A moment bootstrap for the spinless model with two repulsions on the stacked honeycomb lattice at n = 1/3

Spinless fermions move on an infinite three-dimensional lattice with sites A and B in each cell. Each cell's bonds, with the far end's cell offset in brackets, are of three types:
  α: A–B, B–A(1,0,0), B–A(0,1,0), with t = 1, V = 4
  β (between layers): A–A(0,0,1), B–B(0,0,1), with t = 0.25, V = 1
  γ (farther pairs): A–B(0,0,1), B–A(0,0,1), B–A(1,0,1), B–A(1,0,−1), B–A(0,1,1), B–A(0,1,−1), with t = 0, V = 2
Each site has eleven bonds.

  H = Σ_bonds [−t T_ij + V n_i n_j],

with T_ij = c†_i c_j + h.c. and n_i = c†_i c_i. There are n = 1/3 fermions per site, or 2/3 per cell, and e is the ground-state energy per site. Which families of operators raise the lower bound on e most?

Bounds on e are rounded outwards (lower ones down, upper ones up). Gaps and percentages come from the rounded bounds.

For any operators O_a, the matrix ⟨O_a† O_b⟩ is positive semidefinite. The expectation values (moments) of a ground state averaged over the symmetries of H obey this. So the least energy of all symmetric moments that do, and that have the given density, is a lower bound, which a sum of squares certifies. Sites are named by position, so B100 is site B of cell (1,0,0). The equation of motion
  [c(A111), H] = −[c(B011) + c(B101) + c(B111)] − 0.25 [c(A110) + c(A112)] + 2 [n(B010) + n(B012) + n(B100) + n(B102) + n(B110) + n(B112)] c(A111) + 4 [n(B011) + n(B101) + n(B111)] c(A111) + [n(A110) + n(A112)] c(A111)
suggests which O to try.

Positive density matrices on single bonds, kept throughout, give e ≥ −1.1667. At that optimum the amplitudes g = ⟨c†_i c_j⟩ around a site have Σg² = 5 × 0.33334² + 6 × 0.00000² ≈ 0.556, above Pauli's limit ⟨n⟩(1 − ⟨n⟩) = 0.333 × 0.667 ≈ 0.222. Operators are taken from windows: those of radius 0 to 2, counted in bonds, around the sites A000 B000 hold 2, 18 and 70 sites. Taking as O every c_i and c†_i in the largest window gives −0.7066. With windows of radius 0, 1 and 2 this bound is −1.1667, −0.7530 and −0.7066.

Upper bounds come from trial states. Uncorrelated sites, filled at random, have energy 13/9. A Hartree–Fock state in a doubled cell (densities that differ by up to 0.63 on equivalent sites) gives e ≤ 0.0270. Separate rods holding 8/33 of the bonds, in matrix-product states of bond dimension 20, give e ≤ 0.2252. A gap is the distance from a lower bound to 0.0270, relative to the energy 13/9 − 0.0270 ≈ 1.4174 gained over the uncorrelated sites.

Each round now tries every remaining family and keeps the best. One-site operators fill the window of radius 2, and the others that of radius 1, which has 47 bonds. Here a pair i, j is a bond; a triple i, j, k is any three connected sites; l is two bonds from i; ñ_i = n_i − ½. Adjoints are included. The 6-site ρ is the density matrix of the sites A000 B000 A001 B001 A010 A011. A ground state also has ⟨[H, O]⟩ = 0, which is tried for number-conserving O of low degree whose equation needs no new moments. Trials above a size limit were skipped. Each entry is the rise of the rounded lower bound, in percent of the distance 0.7336 from −0.7066 to the upper bound, and 0 stands for anything under 0.05.
family | new moments at first | round 1 | round 2 | round 3 | round 4
{n_i, c†_i c_j} | 260 | 33.8 | 0.4 | 0.3 | kept
c_i c_j | 72 | 31.4 | 0 | 0 | 0
ñ_i c_j | 394 | 74.4 | kept | kept | kept
ñ_i ñ_j | 63 | 0 | 0 | 0 | 2.4
c_i c_j c_k | 1383 | 0 | not tried | not tried | not tried
c†_i c_l | 354 | 0 | 0 | 0 | not tried
c_i c_l | 202 | 0 | 0 | 0 | 0
6-site ρ | 138 | 64.4 | 4.0 | kept | kept
⟨[H, O]⟩ = 0 | 0 | no equations | no equations | no equations | 0
Once {n_i, c†_i c_j} is in, the gain from ñ_i ñ_j grows from 0% to 2.4%. Most of what 6-site ρ offered in round 1 is also supplied by ñ_i c_j. Most of what {n_i, c†_i c_j} offered in round 1 is also supplied by ñ_i c_j.

In the ladder each row adds to those above it. The last columns are some uncertified means at one optimum. Sums and limits use their unrounded values.
added | moments | largest matrix | seconds for this solve alone | lower bound | gap | T_ij on α | n_i n_j on α | T_ij on β | n_i n_j on β | n_i n_j on γ | Σg² | Pauli's limit
bonds only | 7 | 2 | <0.1 | −1.1667 | 84% | 0.667 | 0.000 | 0.667 | 0.000 | 0.000 | 0.556 | 0.222
c_i | 53 | 70 | 0.1 | −0.7066 | 52% | 0.452 | 0.000 | 0.113 | 0.000 | 0.000 | 0.162 | 0.222
ñ_i c_j | 447 | 164 | 2 | −0.1609 | 13% | 0.300 | 0.004 | 0.100 | 0.177 | 0.019 | 0.073 | 0.222
6-site ρ | 546 | 164 | 2 | −0.1319 | 11% | 0.287 | 0.005 | 0.135 | 0.176 | 0.022 | 0.072 | 0.222
{n_i, c†_i c_j} | 768 | 165 | 3 | −0.1300 | 11% | 0.282 | 0.004 | 0.133 | 0.177 | 0.021 | 0.069 | 0.222
ñ_i ñ_j | 975 | 212 | 4 | −0.1121 | 9.8% | 0.272 | 0.003 | 0.121 | 0.187 | 0.020 | 0.064 | 0.222

From the bound −0.1121 after round 4, leaving out ñ_i c_j costs 0.0476; c_i costs 0.0444; {n_i, c†_i c_j} costs 0.0198; 6-site ρ costs 0.0179; ñ_i ñ_j costs 0.0179.

The gap 0.1391 of the best bound splits among the terms of H by the difference of their uncertified means:
term | coefficient per site | mean in the bound | in the best trial state | part of the gap
T_ij on α bonds | −1.5 | 0.2724 | 0.1236 | 0.223
n_i n_j on α bonds | 6 | 0.0030 | 0.0066 | 0.022
T_ij on β bonds | −0.25 | 0.1210 | 0.2633 | −0.036
n_i n_j on β bonds | 1 | 0.1872 | 0.1784 | −0.009
n_i n_j on γ bonds | 6 | 0.0203 | 0.0101 | −0.061

Result: −0.1121 ≤ e ≤ 0.0270, a gap of 9.8%.